Eight spin-polarized electrons on Haldane's sphere at 2l = 16 with V₁, V₃ and V₅ repulsion

N = 8 spin-polarized electrons share the 17 orbitals of one Landau level on a sphere, a finite shell with l = 8. That is the value 2l = (5/2) N − 4 of Jain's ν = 2/5 state. With n_m the number of pairs of angular momentum 2l − m (m odd), and Haldane's pseudopotentials V_m as coefficients,
H = n₁ + n₃ + n₅.
Bound the ground-state energy E.

Bounds are rounded outwards (lower ones down, upper ones up), and the certificate's constant down. Gaps come from the printed numbers, and the shares of the excess are rounded to sum to 100%.

The 8 numbers n_m ≥ 0 sum to 28. Spread evenly over the pair states they give 16.68, the mean energy of all 24,310 states. The occupations 11110000000001111 of the L_z orbitals give E ≤ 14.53. An unrestricted determinant (0.1 s) gives E ≤ 14.37. The best vector in 910 occupation states (50 ms) gives E ≤ 12.95. Gaps to the best upper bound are given as shares of the 3.73 gained below that mean.

Minimizing ⟨H⟩ over mean n_m, under conditions that every state obeys, bounds E from below. The rank-k density multipole has the square G_k = 8 + 2 Σ R_k(m) n_m ≥ 0, where the 6j symbol in R_k(m) = 17(−1)^m{8 8 16−m; 8 8 k} makes it a polynomial in x = (16 − m)(17 − m)/144 − 1: R₁ = x, R₂ = (144 x² + x − 48)/95.
With G₁ alone, the minimum 6.24 has n₁ = 6.24 and n₇ = 21.76, where R₁ ≈ 0.667, −0.375 and G₁ = 0. Dually, with rounded multipliers, every V_m ≥ 0.3600 + 0.9600 R₁, and Σ R_k n_m ≥ −4, so E ≥ 28·0.3600 − 4·0.9600 ≥ 6.24.
With G₁ and G₂ alone, the minimum 6.75 has n₁ ≈ 6.76, n₇ = 224/11 and n₁₅ ≈ 0.880, where R₂ ≈ 0.175, −0.296, 0.958 and G₁ = G₂ = 0. Dually, again with rounded multipliers, every V_m ≥ 0.4083 + 0.7866 R₁ + 0.3832 R₂, so E ≥ 28·0.4083 − 4·1.1698 ≥ 6.75.
With G₁, …, G₅ alone, the minimum 9.38 has n₁ ≈ 4.91, n₃ ≈ 4.47, n₇ ≈ 14.03, n₉ ≈ 2.46 and n₁₁ ≈ 2.14, where R₅ ≈ −0.456, 0.371, −0.336, 0.149, 0.431 and G₁ = G₂ = G₄ = G₅ = 0.
With G₁, …, G₈ alone, the minimum 10.09 has n₁ ≈ 5.11, n₃ ≈ 4.99, n₇ ≈ 10.90, n₉ ≈ 6.04 and n₁₅ ≈ 0.958, where R₈ ≈ −0.095, −0.354, −0.291, 0.156, 0.500 and G₁ = G₄ = G₅ = G₈ = 0.
Each row gives the bound, and the multipole that its minimum violates most, both from unrounded n_m.
conditions | E ≥ | gap | worst multipole | time
G_k, k ≤ 1 | 6.24 | 180% | G₅ = −12 | <1 ms
G_k, k ≤ 2 | 6.75 | 166% | G₅ = −13 | <1 ms
G_k, k ≤ 3 | 6.75 | 166% | G₅ = −13 | <1 ms
G_k, k ≤ 4 | 6.75 | 166% | G₅ = −13 | <1 ms
G_k, k ≤ 5 | 9.38 | 96% | G₈ = −2.9 | <1 ms
G_k, k ≤ 6 | 9.38 | 96% | G₈ = −2.9 | <1 ms
G_k, k ≤ 8 | 10.09 | 77% | G₁₄ = −1.1 | <1 ms
G_k, k ≤ 10 | 10.09 | 77% | G₁₄ = −1.1 | 1 ms
G_k, k ≤ 12 | 10.09 | 77% | G₁₄ = −1.1 | 2 ms
G_k, k ≤ 16 | 10.15 | 75% | all ≥ 0 | 2 ms

A rounded certificate for the full linear program subtracts
0.533 G₁ + 0.227 G₄ + 0.198 G₅ + 0.286 G₈ + 0.048 G₁₄
from H, leaving the constant −10.3360 and pair energies ≥ 0.7312. So E ≥ 28·0.7312 − 10.3360 ≥ 10.13. The best trial state's excess of 2.82 over that sits, by unrounded values, in G₈ (31%), G₄ (22%), G₅ (18%), n₁₃ (18%), G₁₄ (6%) and n₅ (5%). The unrounded certificate, which isn't printed, proves the stronger 10.15.

For cubic O, O†O + OO† has no three-body part, so it constrains the n_m too. Its positivity for O = a†a†a† (T1: 19 blocks up to 3×3, 30 ms) gives 11.71 (gap 33%). Adding O = a†a†a (T2: 23 blocks up to 8×8, 70 ms) gives 12.38 (gap 15%). In all, 12.38 ≤ E ≤ 12.95, with the lower bound from the run with T2, whose own certificate isn't printed.

The mean n_m at each optimum, and the structure factor from all the unrounded n_m (uncertified):
m | x | spread evenly | linear program | + T1, T2 | best trial
1 | 0.67 | 6.38 | 5.60 | 5.77 | 6.25
3 | 0.26 | 5.56 | 4.55 | 4.14 | 3.96
5 | −0.08 | 4.74 | 0 | 2.46 | 2.73
7 | −0.38 | 3.91 | 11.04 | 8.30 | 6.78
9 | −0.61 | 3.09 | 4.31 | 2.71 | 2.46
11 | −0.79 | 2.26 | 1.56 | 3.03 | 3.55
13 | −0.92 | 1.44 | 0 | 0.88 | 1.46
15 | −0.99 | 0.62 | 0.94 | 0.71 | 0.79
G_k/8 for k = 1, …, 12, linear program: 0, 0.43, 1.59, 0, 0, 1.62, 0.61, 0, 0.32, 1.43, 1.15, 0.39.
+ T1, T2: 0.02, 0.63, 1.16, 0.31, 0.24, 0.93, 0.82, 0.29, 0.38, 1.26, 0.85, 0.28.
Best trial: 0.00, 0.93, 0.86, 0.34, 0.32, 0.70, 0.82, 0.38, 0.43, 1.15, 0.80, 0.35.

With the same H and other fluxes:
2l | E ≥ | E ≤
14 | 14.83 | 15.43
15 | 13.47 | 14.26
16 | 12.38 | 12.95
17 | 11.24 | 12.09
The cusp E(15) + E(17) − 2E(16) lies between −1.19 and 1.59, which leaves its sign open.